Ground state of 6 logarithmic charges on the half-line x > −6 beside 2 fixed charges

6 classical unit charges move on the half-line x > −6, with the pair energy −ln|x − x′|. Each also has the energy U(x) = x − (1/2) ln|x + 6| − (3/2) ln|x|, from a uniform field, a charge 1/2 fixed at −6 and a charge 3/2 fixed at 0. Find the lowest energy E₀, and how many charges lie on each side of 0.

Bounds, including the cost of any other n, are rounded outwards (lower ones down, upper ones up). Gaps come from the printed bounds.

With the order fixed, and the number n of charges left of 0, every term is convex, so the energy lies above its tangent plane and a stationary point is that sector's minimum. Following Stieltjes, let y = Π(x − x_i). The force on x_i from the other mobile charges is y″/(2y′), and must equal U′ = 1 − (1/2)/(x + 6) − (3/2)/x. So (x² + 6x)y″ + (−2x² − 8x + 18)y′ vanishes at all 6 zeros of y, and is a multiple of y. The leading power fixes the factor as −12x + λ, with λ still free.

Moving −12xy to the left leaves a tridiagonal eigenvalue problem for λ:
1 ↦ 12x
x ↦ 10x² − 8x + 18
x² ↦ 8x³ − 14x² + 48x
x³ ↦ 6x⁴ − 18x³ + 90x²
x⁴ ↦ 4x⁵ − 20x⁴ + 144x³
x⁵ ↦ 2x⁶ − 20x⁵ + 210x⁴
x⁶ ↦ −18x⁶ + 288x⁵
The leading minors of λ minus this matrix, by the three-term recursion, are
λ
λ² + 8λ − 216
λ³ + 22λ² − 584λ − 3024
λ⁴ + 40λ³ − 908λ² − 19296λ + 101088
λ⁵ + 60λ⁴ − 972λ³ − 56464λ² + 219744λ + 4634496
λ⁶ + 80λ⁵ − 612λ⁴ − 109504λ³ − 146816λ² + 25238016λ + 7776000
λ⁷ + 98λ⁶ + 252λ⁵ − 155080λ⁴ − 1558016λ³ + 55118592λ² + 335487744λ − 2529501696

The last has 7 real roots. Each gives a y with a different n, as isolating its zeros in interval arithmetic shows, so every sector is covered. Σx and E use the unrounded zeros.
λ | Σx | zeros | n | E, at least
−68.105 | 25.052 | 0.472, 1.286, 2.509, 4.218, 6.572, 9.995 | 0 | −9.6128
−46.894 | 14.447 | −5.725, 0.626, 1.697, 3.303, 5.587, 8.959 | 1 | −24.4662
−27.641 | 4.82 | −5.831, −5.039, 0.881, 2.354, 4.564, 7.892 | 2 | −35.0106
−10.458 | −3.771 | −5.874, −5.315, −4.191, 1.345, 3.481, 6.782 | 3 | −41.8979
4.658 | −11.329 | −5.897, −5.448, −4.601, −3.251, 2.269, 5.598 | 4 | −45.6076
18.309 | −18.155 | −5.911, −5.529, −4.825, −3.77, −2.307, 4.187 | 5 | −46.482215
32.13 | −25.065 | −5.922, −5.589, −4.984, −4.1, −2.937, −1.533 | 6 | −44.5587
Each sector attains its E, so −46.482215 ≤ E₀ ≤ −46.482214, with n = 5. Any other n costs at least 0.87 more. For n = 5, y ≈ x⁶ + 18.15x⁵ + 101.9x⁴ + 15.04x³ − 1765x² − 5839x − 5741.

Cluster bounds, for comparison. Averaging over all subsets of m charges, E is 30/(m(m − 1)) times the mean energy of a subset in the weaker field tU, with t = (m − 1)/5. The same equation gives a subset's minimum. The last column is the gap per pair, relative to the unit coupling.
m | t | best positions | minimum | factor | lower bound | gap
2 | 1/5 | −5.722, 3.629 | −3.66253 | 15 | −54.938 | 56%
3 | 2/5 | −5.83, −4.071, 3.934 | −10.26845 | 5 | −51.343 | 32%
4 | 3/5 | −5.873, −4.995, −3.167, 4.07 | −19.65748 | 5/2 | −49.144 | 18%
5 | 4/5 | −5.896, −5.35, −4.293, −2.642, 4.143 | −31.74337 | 3/2 | −47.616 | 7.6%